Nine strictly correlated electrons in an exponential cloud with a Gaussian core

In continuous three-dimensional space, nine electrons have a density ρ that is the sum of a part ∝ exp(−r²), holding 3, and a part ∝ exp(−r), holding 6. Pairs at distance d repel with w = exp(−d/5)/d. V is the least mean repulsion of any plan, a joint distribution of the 9 positions with density ρ.

Bounds on V are rounded outwards (lower ones down, upper ones up), and percentages come from the printed numbers unless stated otherwise.

A first bound uses only ∫r²ρ = 3·1.5 + 6·12 = 76.5. As Σ_{i<j} d² = 9Σ|r_i|² − |Σr_i|², the mean d² of the 36 pairs is at most (1/4)·76.5 = 19.125, and since w is falling and convex in d², V is at least 36 times w at that d²: V ≥ 3.43.

Upper bounds. The mean number N(r) within r is 1, 2, … at r = 0.773, 1.06, 1.34, 1.67, 2.10, 2.68, 3.43, 4.56. Cut ρ into 1800 thin shells of equal weight, deal them into 200 equally likely configurations, optimize each one's angles and rotate it at random. Placing electrons at N(r) = t, 1 + t, 2 + t, … for 0 < t < 1 gives V ≤ 6.9116, the zigzag t, 2 − t, 2 + t, 4 − t, 4 + t, … gives 6.8546, and annealing the deal gives 6.8468 (15 s).

Lower bounds. Suppose w ≥ g = u(r) + u(r′) + Σ_{l≤L} K_l(r, r′) P_l(cos θ) at all radii and mutual angles θ, where each kernel K_l is positive semidefinite. Summed over all pairs and self-pairs, its term is a sum of squared multipole moments, which average at least those of ρ (zero for l > 0). So V ≥ 8∫ρu + ½∬ρρK₀ − ½Σ∫ρK_l(r, r). A semidefinite program finds g in 18 radial splines, and interval arithmetic checks it everywhere, lowering it slightly where needed. Gaps to the best plan are relative to its repulsion:
L | unknowns | V ≥ | gap | time | g at r = r′ = 1.9
0 | 171 | 4.7672 | 30% | 6 s | 0.123
1 | 342 | 6.6304 | 3.2% | 8 s | 0.213 + 0.121 cos θ
2 | 513 | 6.8275 | 0.28% | 9 s | 0.241 + 0.165 cos θ + 0.047 P₂
3 | 684 | 6.8373 | 0.14% | 11 s | 0.250 + 0.180 cos θ + 0.065 P₂ + 0.011 P₃
4 | 855 | 6.8374 | 0.14% | 16 s | 0.250 + 0.180 cos θ + 0.065 P₂ + 0.011 P₃
Terms of g under 0.0005 in size are left out.

So 6.8374 ≤ V ≤ 6.8468. What follows is uncertified. In the best plan, multipole fluctuations account for 4% of the unrounded gap (l = 0), 7% (l = 1), 17% (l = 2) and 16% (l = 3). The rest is any other l, w − g on the plan's pairs, and discretization.

The bound's derivative approximates the Kantorovich potential v = δV/δρ; a trap −v would balance the repulsion. The last three columns are averages over the best plan, for an electron at r and for the count within r:
r | N(r) | ρ | v − v(6.8) | outward force | distance to nearest neighbour | count's variance
0.42 | 0.20 | 0.61 | 2.91 | 0.70 | 1.4 | 0.16
0.63 | 0.60 | 0.49 | 2.74 | 0.89 | 1.4 | 0.24
0.92 | 1.48 | 0.33 | 2.46 | 1.0 | 1.4 | 0.27
1.2 | 2.49 | 0.20 | 2.18 | 1.0 | 1.5 | 0.47
1.4 | 3.19 | 0.13 | 1.98 | 0.97 | 1.6 | 0.34
1.7 | 4.09 | 0.074 | 1.70 | 0.88 | 1.8 | 0.11
2.1 | 5.01 | 0.036 | 1.38 | 0.73 | 2.0 | 0.24
2.6 | 5.88 | 0.018 | 1.06 | 0.57 | 2.3 | 0.65
3.2 | 6.72 | 0.0098 | 0.761 | 0.42 | 2.7 | 0.22
4 | 7.57 | 0.0044 | 0.479 | 0.29 | 3.3 | 0.25
5.3 | 8.39 | 0.0012 | 0.190 | 0.17 | 4.4 | 0.31
6.8 | 8.79 | 0.00027 | 0 | 0.094 | 5.5 | 0.16

How closely the rounded series for g follow w at r = r′ = 1.9 (rounded and not yet lowered, they can slightly exceed it):
θ | w | L = 1 | L = 2 | L = 4
15° | 1.826 | 0.330 | 0.443 | 0.491
30° | 0.835 | 0.318 | 0.413 | 0.450
45° | 0.514 | 0.299 | 0.369 | 0.392
60° | 0.360 | 0.274 | 0.318 | 0.327
75° | 0.272 | 0.244 | 0.265 | 0.267
90° | 0.217 | 0.213 | 0.218 | 0.218
105° | 0.182 | 0.182 | 0.180 | 0.181
120° | 0.157 | 0.153 | 0.153 | 0.157
150° | 0.131 | 0.108 | 0.127 | 0.131
180° | 0.123 | 0.092 | 0.123 | 0.124

Each program's dual is a relaxed pair distribution. In any plan 9 + 2⟨Σ_{i<j} P_l(cos θ)⟩ is a mean square, but these distributions need to keep it nonnegative only for l ≤ L:
l | L = 1 | L = 2 | L = 4 | plan
1 | 0.4 | 0.1 | 0.2 | 0.3
2 | −22 | 1.7 | 1.4 | 1.8
3 | 19 | −8 | 2.6 | 3
4 | 28 | 31 | 24 | 27
5 | −2.0 | −4 | 3 | 1.9
6 | −0.03 | 19 | 11 | 9

Some of the plan's configurations, as radii and angles from the outermost, with their repulsion before rounding:
6.2 at 0°, 4.6 at 98°, 2.3 at 157°, 2.2 at 77°, 2.0 at 71°, 1.4 at 112°, 1.3 at 106°, 1.3 at 23°, 0.33 at 109°: repulsion 6.90
5.8 at 0°, 4.2 at 93°, 3.0 at 89°, 2.2 at 144°, 1.8 at 125°, 1.6 at 56°, 1.3 at 37°, 0.94 at 97°, 0.48 at 111°: repulsion 6.87
5.6 at 0°, 3.9 at 90°, 3.2 at 87°, 2.1 at 136°, 2.0 at 131°, 1.4 at 49°, 1.3 at 44°, 0.83 at 102°, 0.59 at 110°: repulsion 6.87
4.6 at 0°, 3.9 at 86°, 3.2 at 86°, 2.8 at 159°, 1.8 at 108°, 1.6 at 73°, 1.0 at 21°, 0.88 at 107°, 0.67 at 121°: repulsion 6.89
4.4 at 0°, 3.7 at 85°, 3.3 at 85°, 3.0 at 177°, 1.7 at 93°, 1.7 at 87°, 0.97 at 4°, 0.84 at 113°, 0.74 at 121°: repulsion 6.87